A spin-4 Bose gas with collision energies 2, 2, 8, 0, 5: bounds for all particle numbers

N bosons of spin f = 4 share one spatial mode, so each has 9 states. With n_F the number of pairs of total spin F = 0, 2, 4, 6, 8,
H = 2 n₀ + 2 n₂ + 8 n₄ + 5 n₈.
Bound the ground-state energy E_N for every N, and the energy per pair e = lim 2E_N/N².

Bounds are rounded outwards (lower ones down, upper ones up). Gaps and percentages come from the printed numbers, and pair fractions are rounded to sum to 1.

The energy per pair is linear in the fractions x_F of pairs with each F, and any condensate bounds it from above. In one Zeeman state the x_F are squared Clebsch–Gordan coefficients, and the energies are about 5 for |4⟩, 2.667 for |3⟩, 4.671 for |2⟩, 3.830 for |1⟩ and 3.709 for |0⟩. The lowest has x = (0, 0, 0, 7/15, 8/15). Among all superpositions of two Zeeman states, the following have the two lowest interior minima. The state √p |3⟩ + √(1 − p) |−1⟩ has at most (8/3) p² + 3.8296 (1 − p)² + (476/143) p(1 − p), which is at most 2.350 at p = 0.684. The state √p |3⟩ + √(1 − p) |−2⟩ has (8/3) p² + (668/143) (1 − p)² + (118/39) p(1 − p), which is 6805/2886 ≤ 2.358 at p = 271/370. Varying all 9 amplitudes gives e ≤ 2.286, with x ≈ (0, 0.129, 0.032, 0.485, 0.354).

For k = 1, …, 8, the rank-k multipole's square, N + 2 Σ R_k(F) n_F with the 6j symbol R_k(F) = 9{4 4 F; 4 4 k}, isn't negative. So G_k = Σ R_k(F) x_F ≥ −1/(N − 1), which tends to 0. Minimizing over the x_F under such conditions bounds e from below. Start from e ≥ 0 at x₆ = 1, and each time impose the violated one that gains most. Bounds come from the unrounded minima.
1. G₃ = (−770 x₀ − 167 x₂ + 365 x₄ − 119 x₆ + 196 x₈)/770 is −0.155 there. Imposing G₃ ≥ 0 gives e ≥ 1.888, at x₆ = 28/45 and x₈ = 17/45. In its place, G₂ (which was −0.51) would give 0.678.
2. G₂ = (1540 x₀ + 883 x₂ − 230 x₄ − 791 x₆ + 784 x₈)/1540 is −7/55 there. Imposing G₂ ≥ 0 gives e ≥ 2.171, at x₂ ≈ 0.103, x₆ ≈ 0.504 and x₈ ≈ 0.393.
All 8 now hold. As Σ x_F = 1,
2 x₀ + 2 x₂ + 8 x₄ + 5 x₈ = 215/99 + (20/3) G₃ + (20/9) G₂ + (47/11) x₀ + 3 x₄,
so for every N, (215/99) N(N − 1) − (80/9) N ≤ 2E_N ≤ 2.286 N(N − 1).

Unrounded, the best condensate has G₁ ≈ 0.18, G₂ ≈ 9.7×10⁻⁷, G₃ ≈ 0.0026, G₄ ≈ 0.18, G₅ ≈ 0.26, G₆ ≈ 0.049, G₇ ≈ 0.071, G₈ ≈ 0.071. With its energy rounded up to 2.286, the excess of 0.115 over 2.171 comes from the certificate's terms (multiplier times value in the unrounded state), led by 3·0.0324 for x₄ (85%) and (20/3)·0.00255 for G₃ (15%).

Any q of the bosons have at least the q-particle ground energy, so that energy per pair also bounds e. It can be taken for the plain H, or after subtracting the best multiples of the G_k.
q | levels | e ≥, plain | e ≥, with G_k | gap | time
2 | 5 | 0.000 | 2.171 | 7.8% | 1 ms
3 | 13 | 0.978 | 2.171 | 7.8% | 80 ms
4 | 33 | 1.338 | 2.171 | 7.8% | 0.1 s
6 | 151 | 1.699 | 2.184 | 6.9% | 0.3 s
8 | 526 | 1.872 | 2.197 | 6.1% | 1 s
Gaps are shares of 169/45 − 2.286, the gain over the mean pair energy. So 2.197 ≤ e ≤ 2.286, with the lower bound from the row q = 8, whose own certificate isn't printed. With the energy capped at that upper bound, the linear program proves that the optimal condensate has x₀ ≤ 0.027 and a spin per boson, √(20 G₁), of 1.78 to 2.56.

At finite N, the bounds on E_N are:
N | ≥ (same certificate) | ≥ (linear program at this N) | ≤ (diagonalization) | ≤ (condensate)
6 | 5.9 | 8.2 | 25.5 | 34.3
8 | 25.2 | 25.3 | 52.5 | 64.1
9 | 38.1 | 38.1 | 69.0 | 82.3
12 | 90.0 | 90.0 | 133.1 | 150.9
16 | 189.4 | 189.4 | 250.1 | 274.4